Certified correlations of the spin-½ Heisenberg sawtooth chain

Each cell n ∈ ℤ has spins aₙ and bₙ of length ½ (ħ = 1), and

H = Σₙ [aₙ·bₙ + bₙ·aₙ₊₁ + 2 aₙ·aₙ₊₁].

Bound the mean of O = aₙ·aₙ₊₁, averaged over n, in every ground state, and then other correlations.

Bounds, including those on probabilities, are rounded outwards (lower ones down, upper ones up). Widths and probabilities come from the printed bounds.

The spectrum of O runs from −0.75 to 0.25. A matrix-product state of bond dimension χ = 48 has energy at most U = −0.9835 per cell. A ground state of H is a trial state for H + tΣₙO, so if that operator's energy is at least L(t), then t⟨O⟩ ≥ L(t) − U.

For t = 2, that operator is the sum of the translates of

K = 0.35 a₁·b₁ + 0.65 a₂·b₂ + 0.65 b₁·a₂ + 0.35 b₂·a₃ + 2 a₁·a₂ + 2 a₂·a₃.

The sectors of K begin at −2.0504 for total spin ½, −2.038 for 3/2 and 1.5 for 5/2. So ⟨O⟩ ≥ (−2.051 + 0.9835)/2 ≥ −0.534.

For t = −1, take

K = a₁·b₁ + b₁·a₂ + a₁·a₂.

For total spin ½, with a₁ + b₁ of length 0 or 1, the matrix is [[−3/4, 0], [0, −3/4]]. The sectors of K begin at −0.75 for total spin ½ and 0.75 for 3/2. So ⟨O⟩ ≤ (−0.75 + 0.9835)/(−1) ≤ −0.233.

Averaged over translations, any state's density matrix on the consecutive sites a₁, b₁, a₂, b₂, a₃, b₃, a₄, b₄, a₅, b₅ (written a₁…b₅) has equal marginals on its first and last eight spins. Minimizing the energy over all such matrices, at round values of t picked with hindsight from the optimization below, gives:

t | L(t) | ⟨O⟩
−1 | −0.751 | ≤ −0.232
−0.5 | −0.836 | ≤ −0.295
−0.2 | −0.9409 | ≤ −0.213
1 | −1.454 | ≥ −0.471
2 | −1.907 | ≥ −0.462
5 | −3.291 | ≥ −0.462

With t optimized for each side, and shown rounded, the interval closes as follows. Each row rests on separate certificates, which are not printed. At infinite t, H drops out, which leaves a bound on O alone, such as an end of its spectrum. Widths are fractions of the operator's spectral range.

best cluster tried of each length, by L(0) | L(0) | best t (lower, upper) | ⟨O⟩ | width | time
a₁b₁a₂ | −1.50001 | ∞, −1.0 | −0.75 to −0.233 | 52% | 0.03 s
a₁…b₂ | −1.50001 | ∞, −1.0 | −0.75 to −0.233 | 52% | 0.04 s
a₁…a₃ | −1.093 | ∞, −1.0 | −0.501 to −0.233 | 27% | 0.05 s
a₁…b₃ | −1.089 | ∞, −1.0 | −0.501 to −0.233 | 27% | 0.07 s
a₁…a₄ | −1.076 | ∞, −0.668 | −0.501 to −0.277 | 22% | 0.09 s
a₁…b₄ | −1.076 | ∞, −0.655 | −0.501 to −0.281 | 22% | 0.1 s
a₁…a₅ | −1.025 | 3.18, −0.557 | −0.461 to −0.295 | 17% | 0.2 s
a₁…b₅ | −1.022 | 2.9, −0.557 | −0.461 to −0.295 | 17% | 0.8 s

Without any U, a₁…b₅ allows −0.468 to 0.25; with U = −0.562 (χ = 1), −0.468 to 0.168; with U = −0.935 (χ = 2), −0.468 to −0.220; with U = −0.971 (χ = 4), −0.464 to −0.274; with U = −0.9788 (χ = 8), −0.462 to −0.287.

The same method bounds other means. The last two columns, from the density matrix that gives L(0) and from the trial state, are uncertified.

operator | spectral range | proved on a₁…b₅ | width | at L(0) | trial state
aₙ·bₙ | 1 | −0.420 to 0.127 | 55% | −0.102 | −0.119
aₙ·aₙ₊₁ | 1 | −0.461 to −0.295 | 17% | −0.410 | −0.373
bₙ·bₙ₊₁ | 1 | −0.433 to 0.25 | 68% | 0.086 | 0.062
aₙ·bₙ₊₁ | 1 | −0.160 to 0.230 | 39% | 0.020 | 0.023
aₙ·aₙ₊₂ | 1 | 0.011 to 0.224 | 21% | 0.159 | 0.128
bₙ·bₙ₊₂ | 1 | −0.496 to 0.25 | 75% | −0.166 | −0.226
aₙ·bₙ₊₂ | 1 | −0.273 to 0.158 | 43% | −0.001 | 0.021
aₙ·aₙ₊₃ | 1 | −0.305 to 0.092 | 40% | −0.150 | −0.089
bₙ·bₙ₊₃ | 1 | −0.735 to 0.25 | 99% | 0.048 | −0.073

These averages over n have consequences. The spins aₙ and aₙ₊₁ are entangled for at least some n, as −0.295 < −0.25, the limit for separable states, and form a singlet with mean probability 54.5 to 71.1%. The signs of ⟨aₙ·bₙ⟩, ⟨bₙ·bₙ₊₁⟩, ⟨aₙ·bₙ₊₁⟩, ⟨bₙ·bₙ₊₂⟩, ⟨aₙ·bₙ₊₂⟩, ⟨aₙ·aₙ₊₃⟩ and ⟨bₙ·bₙ₊₃⟩ stay open.